Proving the ground-state spin of a seven-site cluster with 12 bonds as a hopping varies

The seven sites have one orbital each, and the 12 bonds are 1–2–…–7, 1–4, 1–6, 2–6, 3–5, 3–6 and 4–6. The Hamiltonian is H = −t Σ hᵢⱼ + U Σ nᵢ↑nᵢ↓ + V Σ (nᵢ − 1)(nⱼ − 1), where hᵢⱼ = Σσ (c†ᵢσ cⱼσ + h.c.) hops along a bond. Here t = 1, U = 12 and V = 1.5 on the bonds, so energies are in units of t.

Let H(λ) be this Hamiltonian with the hopping on 5–6 multiplied by λ. E(S) is the finite model's lowest energy with five electrons and total spin S. Which spin is lowest at each point of 1 ≤ λ ≤ 2?

Lower bounds are rounded down, intervals where the spin is proved are rounded inwards, and those that contain a crossing outwards. Percentages come from the printed intervals.

Values on a grid prove nothing in between, but each E is a minimum of functions linear in λ, and so is concave. It therefore lies above the chord through any two lower bounds, between their points, and below the straight line ⟨H(λ)⟩ of any one trial state, whose slope is that state's hopping energy on the scaled bonds per unit λ. The lower bounds below come from verified Cholesky factorizations (the numbers of multiplets are 490 for S = 1/2 and 224 for S = 3/2; 0.5 s in all), and the lines from the lowest state at each point, rounded upwards.

λ | E(1/2) ≥ | line above E(1/2) | E(3/2) ≥ | line above E(3/2) | other spins ≥
1 | −5.3975 | −5.0976 − 0.2997λ | −5.2924 | −4.6815 − 0.6107λ | −2.9425
1.3 | −5.5080 | −4.9401 − 0.4368λ | −5.4933 | −4.5504 − 0.7252λ | −3.1138
1.355 | −5.5327 | −4.9075 − 0.4613λ | −5.5338 | −4.5254 − 0.744λ | −3.1480
1.5 | −5.6069 | −4.4911 − 0.7438λ | −5.6451 | −4.459 − 0.7906λ | −3.2416
2 | −6.0190 | −4.224 − 0.8974λ | −6.0754 | −4.2261 − 0.9245λ | −3.5978

The lines above E(3/2) from λ = 1.5 and 2 meet at λ ≈ 1.73936, at a height of −5.8341. The nearest rival chord, under E(1/2), is at −5.8042 there and clears both ends too, so S = 3/2 on that whole interval. Between λ = 1.3 and 1.355, the chord under E(3/2) minus the line −4.9401 − 0.4368λ above E(1/2) goes from 0.01464 to −0.001836, which gives S = 1/2 from 1.3 up to 1.348. Between λ = 1.5 and 1.355, the chord under E(1/2) minus the line −4.459 − 0.7906λ above E(3/2) goes from 0.0380 to −0.002437, which gives S = 3/2 from 1.5 down to 1.364. The points were chosen one at a time, each near the middle of a long stretch that was still open. Using every interval's chords and the lines from its two ends, they decide this much:

point added | proved | share of the range left open
1 and 2 | S = 1/2 on (1, 1.21); S = 3/2 on (1.82, 2) | 61%
1.5 | S = 1/2 on (1, 1.25); S = 3/2 on (1.4, 2) | 15%
1.3 | S = 1/2 on (1, 1.345); S = 3/2 on (1.365, 2) | 2.0%
1.355 | S = 1/2 on (1, 1.3504); S = 3/2 on (1.3523, 2) | 0.19%

The doublet and the quartet cross somewhere in 1.3504 ≤ λ ≤ 1.3523. At λ = 1.355 their lines' slopes are −0.4613 and −0.744, so raising λ favours the quartet.